Sum-rule bounds on the polarizability of H₂Br⁺

H₂Br⁺ lies in the yz plane, with z pointing from Br along the bisector of its two equal bonds. It has Br–H = 1.45 Å and ∠HBrH = 93°. Ĥ is the Coulomb Hamiltonian of 8 electrons (28 more are frozen) in 8 orbitals: 8a₁² 4b₂² 9a₁² 4b₁² of Hartree–Fock (RHF) in aug-cc-pVDZ, and the 4 virtual combinations spanning their coupled response to an electric field along z. Its rounded integrals define a finite-basis problem, not the continuum one. Energies are in Eh, with totals counted from E(RHF) = −2573.195 Eh. The Fock levels are 8a₁ −1.391 (83% on Br), 4b₂ −0.925 (57% on Br), 9a₁ −0.861 (79% on Br), 4b₁ −0.753 (100% on Br), v₁ −0.149, v₂ −0.073, v₃ 0.091 and v₄ 0.303. Percentages are uncertified weights of orbitals on sets of like atoms and, below, of vectors in excitations i → a of the RHF determinant (only the largest are listed).

ψ is the lowest of 492 ¹A₁ states (in C₂v). An excited state n, at ω above it, has strength s = |⟨n|Z|ψ⟩|², where Z sums the electrons' coordinates. Bound α_zz = 2Σs/ω in atomic units, from the sums m_k = Σsωᵏ, which are expectation values in ψ, and a sharp floor under ω. Bounds are rounded outwards. Widths are taken from the printed bounds; other table entries, intermediate steps and diagnostics use unrounded values.

Z takes ψ into 491 excited ¹A₁ states, as 44% 9a₁ → v₂, 27% 4b₂ → v₁ and 24% 4b₁ → v₃. The lowest (50% 9a₁ → v₂) has ω ≥ Δ = 0.484. Both ψ and Δ come from an untimed diagonalization, and are then verified. The sums are m₀ = 5.72811, m₁ = 3.52603, m₂ = 2.19262 and m₃ = 1.39471. Putting every ω at Δ gives Unsöld's α_zz ≤ 2m₀/Δ = 11.456/0.484 ≈ 23.7. The mean is a₁ = m₁/m₀ = 0.61557, so by convexity α_zz ≥ 11.456/0.61557 ≈ 18.61. With the variance b₁² = m₂/m₀ − a₁² ≈ 0.00386, the worst case is a 2×2 matrix with elements a₁, b₁ and a* that has one level at Δ. That needs a* = 0.484 + 0.00386/(0.61557 − 0.484) ≈ 0.513, so α_zz ≤ 11.456/(0.61557 − 0.00386/0.5134) ≈ 18.85. From m₃ the true element is a₂ ≈ 1.419, and 11.456/(0.61557 − 0.00386/1.419) ≈ 18.69 is a lower bound again. In general the sums through m_2k fix k Lanczos steps, and α_zz = 2m₀/(a₁ − b₁²/(a₂ − b₂²/…)). As the derivatives of 1/ω alternate in sign, this is too low when cut off after a_k (Gauss), and too high when closed by the a* that puts a pole at Δ (Radau):
k | a_k | b_k | a* | α_zz ≥ | ≤ | width/middle
1 | 0.6156 | 0.06214 | 0.5134 | 18.61 | 18.85 | 1.3%
2 | 1.419 | 0.7048 | 1.033 | 18.693 | 18.737 | 0.24%
3 | 1.692 | 0.8680 | 1.626 | 18.715 | 18.727 | 0.064%
4 | 2.200 | 0.8578 | 1.767 | 18.7226 | 18.7253 | 0.014%

The 4 steps take 1 ms. At k = 2, Gauss puts the rounded strengths 5.694 at 0.611 and 0.034 at 1.424, and Radau 0.445 at 0.484, 5.276 at 0.625 and 0.008 at 1.958. The uncertified spectrum's main lines are 0.0930 at 0.485 (50% 9a₁ → v₂), 0.497 at 0.526 (44% 4b₁ → v₃) and 5.10 at 0.623 (53% 4b₁ → v₃). Radau's pole at Δ gives 9.8% of its bound, but the real level only 2.0% of α_zz. The upper side has 28% of the unrounded slack. The oscillator strengths sum to 2m₁ = 7.05, against 8 active electrons.

For comparison, coupled Hartree–Fock with all electrons and all of aug-cc-pVDZ gives α_zz = 18.5 (uncertified). At a frequency ν < 0.484, 2/ω becomes 1/(ω − ν) + 1/(ω + ν). At k = 4, the ν² coefficient of α_zz lies in [50.67, 50.81], and α_zz(ν) in:
ν | k = 1 | k = 2 | k = 4
0.15 | [19.78, 20.14] | [19.890, 19.966] | [19.9380, 19.9448]
0.29 | [23.9, 25.0] | [24.12, 24.41] | [24.273, 24.323]
0.44 | [38.0, 52.1] | [38.8, 44.2] | [40.0, 42.5]

Changing ∠HBrH from 93°, with new orbitals:
∠HBrH | Δ | m₀ | a₁ | b₁ | α_zz at k = 1 | at k = 4
120° | 0.512 | 5.383 | 0.6394 | 0.0861 | [16.83, 17.19] | [17.0652, 17.0688]
140° | 0.519 | 5.286 | 0.6558 | 0.0979 | [16.12, 16.54] | [16.4295, 16.4327]
160° | 0.500 | 5.314 | 0.6543 | 0.110 | [16.24, 16.78] | [16.6759, 16.6794]

So α_zz is lower at 140° than at any other value shown.